A particle in a convex heptagon

The vertices are A(1, 0), B(6, 0), C(7, 3), D(3, 6), E(1, 6), F(0, 4) and G(0, 1). Bound the lowest eigenvalue λ of the continuum −∇² with hard walls.

Bounds are rounded outwards (lower ones down, upper ones up), and mean energies are rounded up. Gaps and errors come from the printed bounds.

Each side has a linear function d that vanishes on it, and a point's distance from it is d/|∇d|.

side | function | length | value at (3, 3) | length/distance
AB | d₁ = y | 5 | 3 | 5/3
BC | d₂ = y + 18 − 3x | √10 | 12 | 5/6
CD | d₃ = 33 − 3x − 4y | 5 | 12 | 25/12
DE | d₄ = 6 − y | 2 | 3 | 2/3
EF | d₅ = 2x + 4 − y | √5 | 7 | 5/7
FG | d₆ = x | 3 | 3 | 1
GA | d₇ = x + y − 1 | √2 | 5 | 2/5

The area is S = 33, the perimeter P = 21.813, and the last column adds up to Q = 7.3643. As 4d₁ + d₃ + 3d₆ = 33, the inradius is R ≤ 33/(4 + 5 + 3) ≤ 2.750. With j = 2.4048255… the first zero of J₀, the classical inequalities for convex regions give:

name | inequality | bound
Hersch | λ ≥ (π/2R)² | 0.3262
Makai | λ ≥ (πP/4S)² | 0.2695
Faber–Krahn | λ ≥ πj²/S | 0.5505
Pólya–Szegő | λ ≤ j²Q/2S | 0.6453
Pólya | λ ≤ (πP/2S)² | 1.079

Next, |∇ψ|² = (2/3)(∂yψ)² + (1/4)(∂xψ + ∂yψ)² + (1/12)(3∂xψ − ∂yψ)². The longest chords in these directions are 6×(0, 1) (between E and A), (30/7)×(1, 1) (between A and (37/7, 30/7)) and (11/5)×(3, −1) (between F and (33/5, 9/5)). On a chord t×v, the squared derivative along v costs at least π²/t², so λ ≥ π²(1/54 + 49/3600 + 25/1452) ≥ 0.4870.

Barta's bound is the infimum of −∇²φ/φ for a positive φ. With φ = d₁^0.7 d₂^0.8 d₃^0.7 d₄^0.4 d₅^0.6 d₆^0.4 d₇^0.4 that ratio is

0.21/d₁² + 1.6/d₂² + 5.25/d₃² + 0.24/d₄² + 1.2/d₅² + 0.24/d₆² + 0.48/d₇² − 1.12/(d₁d₂) + 3.92/(d₁d₃) + 0.56/(d₁d₄) + 0.84/(d₁d₅) − 0.56/(d₁d₇) − 5.6/(d₂d₃) + 0.64/(d₂d₄) + 6.72/(d₂d₅) + 1.92/(d₂d₆) + 1.28/(d₂d₇) − 2.24/(d₃d₄) + 1.68/(d₃d₅) + 1.68/(d₃d₆) + 3.92/(d₃d₇) − 0.48/(d₄d₅) + 0.32/(d₄d₇) − 0.96/(d₅d₆) − 0.48/(d₅d₇) − 0.32/(d₆d₇).

Exact Bernstein coefficients on 17 triangles show it to be at least 0.426. At (2.8, 2.7), where d = (2.7, 12.3, 13.8, 3.3, 6.9, 2.8, 4.5), it is 0.4277. This bound is below Faber–Krahn's.

Crouzeix–Raviart elements prove λ₂ ≥ 1.29, so Temple's bound is mean − variance/(1.29 − mean). The trial states are d₁d₂d₃d₄d₅d₆d₇ times a polynomial. The mean energy and variance below belong to the polynomial that is best for Temple, and Rayleigh's upper bound has its own.

degree | terms | mean | variance | Temple | Rayleigh | gap/Rayleigh | time
0 | 1 | 0.7014 | 0.1087 | 0.5167 | 0.7014 | 26% | 10 ms
1 | 3 | 0.71991 | 0.1146 | 0.5188 | 0.6424 | 19% | 10 ms
2 | 6 | 0.7666 | 0.1167 | 0.5436 | 0.6161 | 12% | 20 ms
4 | 15 | 0.7692 | 0.10865 | 0.5605 | 0.6006 | 6.7% | 30 ms
6 | 28 | 0.7684 | 0.1031 | 0.5707 | 0.5960 | 4.2% | 50 ms
8 | 45 | 0.7633 | 0.0990 | 0.5753 | 0.59468 | 3.3% | 70 ms

Lehmann–Goerisch with 881 quintic finite-element functions gives 0.5937937 ≤ λ ≤ 0.5937943. Measured from the latter, Temple's error at degree 8 is about 21 times Rayleigh's. At F, with 153.4°, ψ grows as r^1.17, but these polynomials as r².